Ising model on the hcp lattice, with J₁, J₁′, J₂, J₃, J₅ and J₆

The infinite hcp lattice consists of the integer points (x, y, z) with x − y ≡ 0 mod 3 for even z and x − y ≡ 1 mod 3 for odd z, with metric R² = x² + xy + y² + 2z². Each site has a spin σ = ±1, and H = Σ J σᵢσⱼ, counting each pair once, with couplings labelled by symmetry class.

class | R² | example | pairs per site
1 | 3 | (0,0,0) to (1,1,0), Δz = 0 | 3
1′ | 3 | (0,0,0) to (1,0,1), Δz = ±1 | 3
2 | 6 | (0,0,0) to (0,2,1) | 3
3 | 8 | (0,0,0) to (0,0,2) | 1
5 | 11 | (0,0,0) to (1,1,2) | 6
6 | 12 | (0,0,0) to (2,2,0) | 3

Bound the ground-state energy per site, E₀, for (J₁, J₁′, J₂, J₃, J₅, J₆) = (4, 3, −1, 1, −1, 1), (3, 3, 2, −1, 1, 1), (10, −5, −1, 8, 3, 6) and (10, 1, 2, 3, 3, 2).

With spatial averages C = ⟨σᵢσⱼ⟩, the energy per site is E = 3J₁C₁ + 3J₁′C₁′ + 3J₂C₂ + J₃C₃ + 6J₅C₅ + 3J₆C₆. An inequality that holds in every state of a small cluster can be averaged over all the cluster's symmetry images. That makes it a linear constraint on these moments in any configuration, periodic or not. Below, a, b, c, … are the values on a cluster's sites, in order, and brackets give the classes of their pairs. Each step adds a constraint that the last optimum violates, and minimizes E again. The steps were picked from a wider search, with the final certificate known.

For (4, 3, −1, 1, −1, 1), E = 12C₁ + 9C₁′ − 3C₂ + C₃ − 6C₅ + 3C₆. Term by term, E ≥ −34 at the moments (C₁, C₁′, C₂, C₃, C₅, C₆) = (−1, −1, 1, −1, 1, −1).
On the equilateral triangle a (0,0,0), b (1,1,0), c (−1,2,0) [all pairs in class 1], ⟨(a+b+c)²⟩ = 3 + 6C₁ ≥ 1, as the sum is odd, so L₁ = 1 + 3C₁ ≥ 0. It was −2 at the last optimum; now linear programming gives E ≥ −26 at (−1/3, −1, 1, −1, 1, −1).
On the triangle a (0,0,0), b (2,2,0), c (1,1,2) [ac, bc in class 5; ab in 6], (a+b−c)² ≥ 1 gives L₂ = 1 − 2C₅ + C₆ ≥ 0. It was −2; now E ≥ −20 at (−1/3, −1, 1, −1, 1, 1).
On (0,0,0), (−1,2,0), (1,1,2) [ab in 1; ac, bc in 5], (a+b−c)² ≥ 1 gives L₃ = 1 + C₁ − 2C₅ ≥ 0. It was −4/3, but (−1/3, −1, 1, −1, 1/3, −1/3) still reaches −20.
On the triangular bipyramid a (1,0,−1), b (2,−1,0), c (0,0,0), d (1,1,0), e (1,0,1) [bc, bd, cd in 1; ab, ac, ad, be, ce, de in 1′; ae in 3], ⟨(a+b+c+d+e)²⟩ = 5 + 6C₁ + 12C₁′ + 2C₃ ≥ 1, so L₄ = 2 + 3C₁ + 6C₁′ + C₃ ≥ 0. It was −6; now E ≥ −12 at (−1/3, −1/3, 1, 1, 1/3, −1/3).
On a (0,0,0), b (2,−2,1), c (−2,0,1), d (0,2,1), e (0,0,2) [ab, ac, ad, be, ce, de in 2; ae in 3; bc, bd, cd in 6], ⟨(b+c+d−a−e)²⟩ = 5 − 12C₂ + 2C₃ + 6C₆ ≥ 1, so L₅ = 2 − 6C₂ + C₃ + 3C₆ ≥ 0. It was −4; now E ≥ −10 at (−1/3, −1/3, 1/3, 1, 1/3, −1/3).
On a (0,0,0), b (1,1,0), c (−1,2,0), d (0,0,2), e (1,1,2) [ab, ac, bc, de in 1; ad, be in 3; ae, bd, cd, ce in 5], ⟨(a+b+c−d−e)²⟩ = 5 + 8C₁ − 4C₃ − 8C₅ ≥ 1, so L₆ = 1 + 2C₁ − C₃ − 2C₅ ≥ 0. It was −4/3; now E ≥ −26/3 at (−1/3, −1/9, 1/9, −1/3, 1/3, −1/3).
The certificate is E + 26/3 = (5/3)L₁ + (3/2)L₂ + (1/2)L₃ + (3/2)L₄ + (1/2)L₅ + L₆, in which no term is negative. From above, a search of periodic cells suggests σ = −1 only at (0,0,0), (3,0,0), (4,1,0), (1,0,1), (4,0,1), (0,2,1), (4,1,2), (−1,2,2), (2,2,2), (−1,1,3), (2,1,3), (0,2,3), with periods (0,3,0), (6,−3,0), (0,0,4) (24-site cell). Per cell 48 of 72, 40 of 72, 32 of 72, 16 of 24, 48 of 144 and 48 of 72 pairs are antiparallel, which matches the optimum, so E₀ = −26/3.
Relative to the ordering energy (a uniformly random configuration’s energy minus this one’s), 26/3, the gap went 292%, 200%, 131%, 131%, 38%, 15%, 0, and dropping one constraint reopens it to 38% (L₁), 12% (L₂), 3.8% (L₃), 96% (L₄), 35% (L₅) or 15% (L₆). For general couplings the multipliers are (3J₁ − 2J₁′ + 2J₂ + J₃ + 3J₅ + 3J₆)/3 on L₁, (3J₂ + 6J₆)/2 on L₂, (2J₃ − J₁′ − 2J₂ − 6J₅ − 6J₆)/2 on L₃, J₁′/2 on L₄, −J₂/2 on L₅ and (J₁′ − J₂ − 2J₃)/2 on L₆. Varying J₃ alone, the proof holds for 1/2 ≤ J₃ ≤ 2. Above 2 the structure is beaten by σ = −1 only where 5x + y + 3z ≡ 0, 2, 5, 9 mod 12 (8-site cell), with moments (−1/3, 0, 0, −1, 1/3, −1/3).

For (3, 3, 2, −1, 1, 1), E = 9C₁ + 9C₁′ + 6C₂ − C₃ + 6C₅ + 3C₆. With L₁ to L₆, E ≥ −22 at (−1/3, −1/3, −1, 1, −1, −1).
On (0,0,0), (1,0,1), (1,1,2) [ab, bc in 1′; ac in 5], (a+b+c)² ≥ 1 gives L₇ = 1 + 2C₁′ + C₅ ≥ 0. It was −2/3; now E ≥ −19 at (−1/3, 0, −1, 1, −1, −1).
On (0,0,0), (2,2,0), (0,2,1) [ac, bc in 2; ab in 6], (a+b+c)² ≥ 1 gives L₈ = 1 + 2C₂ + C₆ ≥ 0. It was −2; now E ≥ −13 at (−1/3, 0, −1, 1, −1, 1).
On the sites of L₃, (a+b+c)² ≥ 1 gives L₉ = 1 + C₁ + 2C₅ ≥ 0. It was −4/3; now E ≥ −12 at (−1/3, −1/3, −1, 1, −1/3, 1).
On a (1,0,−1), b (0,0,0), c (1,1,0), d (−1,1,1), e (0,2,1) [bc, de in 1; ab, ac, bd, ce in 1′; be, cd in 2; ad, ae in 5], ⟨(a+b+c+d+e)²⟩ = 5 + 4C₁ + 8C₁′ + 4C₂ + 4C₅ ≥ 1, so L₁₀ = 1 + C₁ + 2C₁′ + C₂ + C₅ ≥ 0. It was −4/3; now E ≥ −21/2 at (−1/3, −1/6, 0, 1, −1/3, −1).
On (4,−2,0), (0,0,0), (2,2,0) [all pairs in class 6], (a+b+c)² ≥ 1 gives L₁₁ = 1 + 3C₆ ≥ 0. It was −2; now E ≥ −9 at (−1/3, 0, −1/3, 1, −1/3, −1/3).
The certificate is E + 9 = (5/4)L₁ + (3/4)L₈ + (3/4)L₉ + (9/2)L₁₀ + (3/4)L₁₁ + (1 − C₃). Take σ = −1 only where x + y + 4z ≡ 0, 1, 3, 6 mod 8 (16-site cell). Per cell 32 of 48, 24 of 48, 32 of 48, 0 of 16, 64 of 96 and 32 of 48 pairs are antiparallel, which matches the optimum, so E₀ = −9.
Relative to the ordering energy, 9, the gap went 144%, 111%, 44%, 33%, 17%, 0, and dropping one constraint reopens it to 3.7% (L₁), 11% (L₈), 11% (L₉), 33% (L₁₀) or 17% (L₁₁). As C₁′ = −(1/12)L₁ − (1/4)L₈ − (1/4)L₉ + (1/2)L₁₀ + (1/12)L₁₁, any configuration within ε of E₀ has −(1/3)ε ≤ C₁′ ≤ (1/9)ε.

For (10, −5, −1, 8, 3, 6), E = 30C₁ − 15C₁′ − 3C₂ + 8C₃ + 18C₅ + 18C₆. With L₁ to L₁₁, E ≥ −45 at (−1/3, 1, 0, −1, −1/3, −1/3).
On (0,0,0), (1,0,1), (0,0,2) [ab, bc in 1′; ac in 3], (a−b+c)² ≥ 1 gives L₁₂ = 1 − 2C₁′ + C₃ ≥ 0. It was −2; now E ≥ −30 at (−1/3, 1, 1/3, 1, −1/3, −1/3).
On the sites of L₇, (a−b+c)² ≥ 1 gives L₁₃ = 1 − 2C₁′ + C₅ ≥ 0. It was −4/3, but (−1/3, 1/3, 1/9, −1/3, −1/3, −1/3) still reaches −30.
On the sites of L₆, ⟨(a+b+c+d+e)²⟩ = 5 + 8C₁ + 4C₃ + 8C₅ ≥ 1, so L₁₄ = 1 + 2C₁ + C₃ + 2C₅ ≥ 0. It was −2/3; now E ≥ −26 at (−1/3, 4/9, 4/27, −1/9, −1/9, −1/3).
On a (2,−1,0), b (0,0,0), c (1,1,0), d (1,0,1), e (2,−1,2), f (0,0,2), g (1,1,2) [ab, ac, bc, ef, eg, fg in 1; ad, bd, cd, de, df, dg in 1′; ae, bf, cg in 3; af, ag, be, bg, ce, cf in 5], ⟨(a+b+c−d+e+f+g)²⟩ = 7 + 12C₁ − 12C₁′ + 6C₃ + 12C₅ ≥ 1, so L₁₅ = 1 + 2C₁ − 2C₁′ + C₃ + 2C₅ ≥ 0. It was −8/9; now E ≥ −20 at (−1/3, 1/3, 1/3, 1, −1/3, −1/3).
On a (0,0,0), b (1,1,0), c (−1,2,0), d (1,0,1), e (−1,1,1), f (0,2,1), g (0,0,2), k (1,1,2), l (−1,2,2) [ab, ac, bc, de, df, ef, gk, gl, kl in 1; ad, ae, bd, bf, ce, cf, dg, dk, eg, el, fk, fl in 1′; af, be, cd, dl, ek, fg in 2; ag, bk, cl in 3; ak, al, bg, bl, cg, ck in 5], ⟨(a+b+c−d−e−f+g+k+l)²⟩ = 9 + 18C₁ − 24C₁′ − 12C₂ + 6C₃ + 12C₅ ≥ 1, so L₁₆ = 4 + 9C₁ − 12C₁′ − 6C₂ + 3C₃ + 6C₅ ≥ 0. It was −4; now E ≥ −58/3 at (−1/3, 0, 0, 1/3, −1/3, −1/3).
The certificate is E + 58/3 = (23/6)L₁ + L₉ + 6L₁₁ + 2L₁₄ + (9/2)L₁₅ + (1/2)L₁₆. Take σ = −1 only where 4x + 3z ≡ 0, 1, 2, 7, 8, 11 mod 12 (12-site cell). Per cell 24 of 36, 18 of 36, 18 of 36, 4 of 12, 48 of 72 and 24 of 36 pairs are antiparallel, which matches the optimum, so E₀ = −58/3.
Relative to the ordering energy, 58/3, the gap went 133%, 55%, 55%, 34%, 3.4%, 0, and dropping one constraint reopens it to 9.9% (L₁), 3.4% (L₉), 52% (L₁₁), 3.4% (L₁₄), 7.8% (L₁₅) or 3.4% (L₁₆). The simpler choice of σ = −1 only where y ≡ 0, 1 mod 4 (8-site cell) has moments (−1/3, 1/3, −1/3, 1, −1/3, −1/3), so the certificate's nonzero term is L₁₄ = 2/3, and it lies 2·(2/3) = 4/3 above the lower bound.

For (10, 1, 2, 3, 3, 2), E = 30C₁ + 3C₁′ + 6C₂ + 3C₃ + 18C₅ + 6C₆. With L₁ to L₁₆, E ≥ −19 at (−1/3, 0, −1/3, 1/3, −1/3, −1/3).
On the sites of L₅, ⟨(a+b+c+d+e)²⟩ = 5 + 12C₂ + 2C₃ + 6C₆ ≥ 1, so L₁₇ = 2 + 6C₂ + C₃ + 3C₆ ≥ 0. It was −2/3; now E ≥ −37/2 at (−1/3, −1/18, −2/9, 1/3, −1/3, −1/3).
On the sites of L₁₆, ⟨(a+b+c+d+e+f+g+k+l)²⟩ = 9 + 18C₁ + 24C₁′ + 12C₂ + 6C₃ + 12C₅ ≥ 1, so L₁₈ = 4 + 9C₁ + 12C₁′ + 6C₂ + 3C₃ + 6C₅ ≥ 0. It was −2; now E ≥ −71/4 at (−1/3, 1/12, −1/4, 1/2, −1/3, −1/3).
The certificate is E + 71/4 = (23/4)L₁ + (105/16)L₉ + (23/16)L₁₁ + (9/8)L₁₅ + (9/16)L₁₇ + (7/16)L₁₈. Take σ = −1 only where 2x + 2y + 3z ≡ 0, 1, 2, 6, 7, 11, 12, 13 mod 16 (16-site cell). Per cell 32 of 48, 22 of 48, 30 of 48, 4 of 16, 64 of 96 and 32 of 48 pairs are antiparallel, which matches the optimum, so E₀ = −71/4.
Relative to the ordering energy, 71/4, the gap went 7.0%, 4.2%, 0, and dropping one constraint reopens it to 11% (L₁), 18% (L₉), 11% (L₁₁), 1.4% (L₁₅), 1.4% (L₁₇) or 4.2% (L₁₈). For general couplings the multipliers are (4J₁ − J₁′ + J₂ − 2J₃ − 4J₅)/4 on L₁, (9J₂ + 48J₅ − 3J₁′ − 18J₃)/16 on L₉, (3J₁′ − 9J₂ + 2J₃ + 16J₆)/16 on L₁₁, (6J₃ − 3J₁′ − 3J₂)/8 on L₁₅, (9J₂ − 3J₁′ − 2J₃)/16 on L₁₇ and (3J₁′ − J₂ + 2J₃)/16 on L₁₈. Varying J₂ alone, the proof holds for 1 ≤ J₂ ≤ 41/9. Below 1 the structure is beaten by σ = −1 only where 4x + 3z ≡ 0, 1, 2, 7, 8, 11 mod 12 (12-site cell), with moments (−1/3, 0, 0, 1/3, −1/3, −1/3). Above 41/9 it is beaten by σ = −1 only where x + y + z ≡ 0 mod 2 (4-site cell), with moments (−1/3, 1/3, −1, 1, −1/3, 1).

The searches whose results were kept took 0.3 s, with candidate clusters and inequalities already listed.